Charge transfer with four strictly correlated electrons on 9 sites of a simple cubic lattice

A finite lattice model has four electrons, at most one per site. The sites are A (0,0,0), B (0,0,1), C (4,0,0), D (5,0,0), E (4,1,0), F (5,1,0), G (4,1,1), H (5,1,1), J (6,1,1). The softened Coulomb pair energy 180/(r + 1) is rounded to w = 90, 75, 66, 60, 56, 52, 36, 35, 34, 30, 30, 29, 25, 25 at squared distances r² = 1, 2, 3, 4, 5, 6, 16, 17, 18, 25, 26, 27, 37, 38. For 0 ≤ x ≤ 0.8 the mean occupations are ρ = A 1 − x, B 0.3, C 0.1 + x, D x, E 0.9 − x, F 0.1 + x, G 0.4, H 0.4, J 0.8 − x. A plan is a mixture of configurations (lists of occupied sites) with these means, and V(x) is the least mean repulsion of any plan.

The pair energies are
   B  C  D  E  F  G  H  J
A 90 36 30 35 30 34 29 25
B    35 30 34 29 35 30 25
C       90 90 75 75 66 52
D          75 90 66 75 66
E             90 90 75 56
F                75 90 75
G                   90 60
H                      90

Lower bounds. For a potential u on the sites, let c be the least of repulsion minus summed u over the 126 configurations. Averaging over a plan gives V(x) ≥ c + Σ u_i ρ_i(x), a line of slope u_C + u_D + u_F − u_A − u_E − u_J. Each u below is optimal at the stated x, and a configuration that attains c is in brackets.
1. At x = 0, u = (2, 0, 29, 22, 47, 46, 35, 45, 17) has c = 293 − 94 = 199 (ABEH) and Σuρ = 97.4 + 31x, so V ≥ 296.4 + 31x.
2. At x = 0.8, u = (1, 0, 147, 161, 140, 161, 122, 137, 99) has c = 326 − 446 = −120 (ACDH) and Σuρ = 340.6 + 229x, so V ≥ 220.6 + 229x.
3. Lines 1 and 2 cross at x ≈ 0.38, where u = (1, 0, 114, 106, 132, 131, 121, 122, 88) has c = 325 − 367 = −42 (ACFG) and Σuρ = 311.9 + 130x, so V ≥ 269.9 + 130x.
4. Lines 1 and 3 cross at x ≈ 0.27, where u = (1, 0, 34, 26, 52, 51, 41, 42, 8) has c = 293 − 95 = 198 (ABEH) and Σuρ = 95.9 + 50x, so V ≥ 293.9 + 50x.
5. Lines 2 and 3 cross at x ≈ 0.50, where u = (1, 0, 145, 145, 141, 148, 121, 122, 88) has c = 325 − 415 = −90 (ACFG) and Σuρ = 324.8 + 208x, so V ≥ 234.8 + 208x.
6. Lines 1 and 4 cross at x ≈ 0.13, where u = (2, 0, 34, 26, 52, 51, 40, 50, 17) has c = 293 − 104 = 189 (ABEH) and Σuρ = 106.9 + 40x, so V ≥ 295.9 + 40x.
7. Lines 3 and 5 cross at x = 0.45, where u = (1, 0, 143, 143, 141, 146, 121, 120, 88) has c = 325 − 411 = −86 (ACFG) and Σuρ = 323.6 + 202x, so V ≥ 237.6 + 202x.
8. Lines 2 and 5 cross at x ≈ 0.68, where u = (1, 0, 147, 147, 142, 149, 122, 123, 87) has c = 325 − 419 = −94 (ACFG) and Σuρ = 326 + 213x, so V ≥ 232 + 213x.
9. Lines 1 and 6 cross at x ≈ 0.06, where u = (2, 0, 33, 26, 51, 50, 39, 49, 17) has c = 293 − 102 = 191 (ABEH) and Σuρ = 105 + 39x, so V ≥ 296 + 39x.
10. Lines 3 and 7 cross at x ≈ 0.45, where u = (1, 0, 114, 108, 132, 131, 121, 120, 88) has c = 325 − 367 = −42 (ACFG) and Σuρ = 311.1 + 132x, so V ≥ 269.1 + 132x.
11. Lines 5 and 8 cross at x = 0.56, where u = (1, 0, 147, 147, 143, 150, 123, 124, 88) has c = 325 − 421 = −96 (ACFG) and Σuρ = 328.6 + 212x, so V ≥ 232.6 + 212x.
12. Lines 2 and 8 cross at x ≈ 0.71, where u = (1, 0, 147, 159, 142, 161, 122, 135, 99) has c = 326 − 444 = −118 (ACFH) and Σuρ = 341.6 + 225x, so V ≥ 223.6 + 225x.

Upper bounds. At both ends, and wherever the highest line changes, a plan attains it:
x = 0: 0.3 AEGJ + 0.2 ABEH + 0.2 AEHJ + 0.1 ABEJ + 0.1 ACGJ + 0.1 AEFJ costs 0.3·300 + 0.2·293 + 0.2·310 + 0.1·265 + 0.1·282 + 0.1·311 = 296.4.
Lines 1 and 9, x = 0.4/8 = 0.05: 0.25 ABEH + 0.25 AEGJ + 0.15 ACGJ + 0.15 AEHJ + 0.1 AEFJ + 0.05 ADEJ + 0.05 BEFJ costs 0.25·293 + 0.25·300 + 0.15·282 + 0.15·310 + 0.1·311 + 0.05·287 + 0.05·309 = 297.95.
Lines 9 and 6, x = 0.1: 0.2 ABEH + 0.2 ACGJ + 0.2 AEGJ + 0.1 ADEH + 0.1 AEFJ + 0.1 AEHJ + 0.1 BEFJ costs 0.2·293 + 0.2·282 + 0.2·300 + 0.1·319 + 0.1·311 + 0.1·310 + 0.1·309 = 299.9.
Lines 6 and 4, x = 2/10 = 0.2: 0.2 ACGJ + 0.2 ADEH + 0.2 AEGJ + 0.2 BEFJ + 0.1 ABEH + 0.1 ACFH costs 0.2·282 + 0.2·319 + 0.2·300 + 0.2·309 + 0.1·293 + 0.1·326 = 303.9.
Lines 4 and 3, x = 24/80 = 0.3: 0.3 ADEH + 0.2 ACGJ + 0.2 BEFJ + 0.1 ACFH + 0.1 AEGJ + 0.1 BCFG costs 0.3·319 + 0.2·282 + 0.2·309 + 0.1·326 + 0.1·300 + 0.1·324 = 308.9.
Lines 3 and 10, x = 0.8/2 = 0.4: 0.4 ADEH + 0.1 ACFG + 0.1 ACGJ + 0.1 BCFG + 0.1 BCFJ + 0.1 BEFJ + 0.1 CFGJ costs 0.4·319 + 0.1·325 + 0.1·282 + 0.1·324 + 0.1·291 + 0.1·309 + 0.1·412 = 321.9.
Lines 10 and 7, x = 31.5/70 = 0.45: 0.4 ADEH + 0.15 BCFG + 0.15 BCFJ + 0.15 CFGJ + 0.1 ACFG + 0.05 ADEJ costs 0.4·319 + 0.15·324 + 0.15·291 + 0.15·412 + 0.1·325 + 0.05·287 = 328.5.
Lines 7 and 5, x = 2.8/6 = 7/15: 0.4 ADEH + 1/6 BCFJ + 2/15 BCFG + 2/15 CFGJ + 0.1 ACFG + 1/30 ADFG + 1/30 CDEJ costs 0.4·319 + (1/6)·291 + (2/15)·324 + (2/15)·412 + 0.1·325 + (1/30)·325 + (1/30)·429 = 4978/15.
Lines 5 and 11, x = 2.2/4 = 0.55: 0.2 ADFG + 0.2 CDEJ + 0.15 ADEH + 0.15 BCFG + 0.15 BCFH + 0.1 ACFH + 0.05 CFGJ costs 0.2·325 + 0.2·429 + 0.15·319 + 0.15·324 + 0.15·325 + 0.1·326 + 0.05·412 = 349.2.
Lines 11 and 8, x = 0.6: 0.2 ADFG + 0.2 BCFH + 0.2 CDEJ + 0.1 ACFH + 0.1 ADEH + 0.1 BCFG + 0.1 CDFG costs 0.2·325 + 0.2·325 + 0.2·429 + 0.1·326 + 0.1·319 + 0.1·324 + 0.1·471 = 359.8.
Lines 8 and 12, x = 8.4/12 = 0.7: 0.3 CDFG + 0.2 BCFH + 0.1 ACFH + 0.1 ADEH + 0.1 ADFG + 0.1 BCDF + 0.1 CDEJ costs 0.3·471 + 0.2·325 + 0.1·326 + 0.1·319 + 0.1·325 + 0.1·349 + 0.1·429 = 381.1.
Lines 12 and 2, x = 3/4 = 0.75: 0.4 CDFG + 0.15 ADEH + 0.15 BCDF + 0.15 BCFH + 0.1 ACFH + 0.05 CDFJ costs 0.4·471 + 0.15·319 + 0.15·349 + 0.15·325 + 0.1·326 + 0.05·448 = 392.35.
x = 0.8: 0.4 CDFG + 0.2 BCDF + 0.1 ACFH + 0.1 ADEH + 0.1 BCFH + 0.1 CDFH costs 0.4·471 + 0.2·349 + 0.1·326 + 0.1·319 + 0.1·325 + 0.1·486 = 403.8.
Mixing neighbouring plans attains it in between, so V is exact throughout. Its greatest sag below its end-to-end chord is 28.31, and relative to that the largest gap was 40% with 2 lines, 13% with 3 or 4, 2.4% with 5, 2.1% with 6 or 7 and 0.53% with 8 to 11.

At a kink two potentials are optimal, so their difference stops a combination of counts n from fluctuating:
x | slope | in every optimal plan
0.05 | 31 → 39 | n(ABJ) = 2
0.1 | 39 → 40 | n(ABDJ) = 2
0.2 | 40 → 50 | n(G) − n(A) − 8n(H) − 9n(J) = −9, and also n(HJ) = 1
0.3 | 50 → 130 | n(AB) = 1
0.4 | 130 → 132 | n(D) − n(H) = 0
0.45 | 132 → 202 | 35n(D) + 29n(C) + 15n(F) + 9n(E) = 44, and also n(CD) = 1
7/15 | 202 → 208 | n(CDFH) = 2
0.55 | 208 → 212 | n(ABJ) = 1
0.6 | 212 → 213 | n(ABCD) = 2
0.7 | 213 → 225 | n(DFHJ) = 2
0.75 | 225 → 229 | n(DH) − n(E) = 1
For any bias b between 50 and 130, V(x) − bx is least at x = 0.3.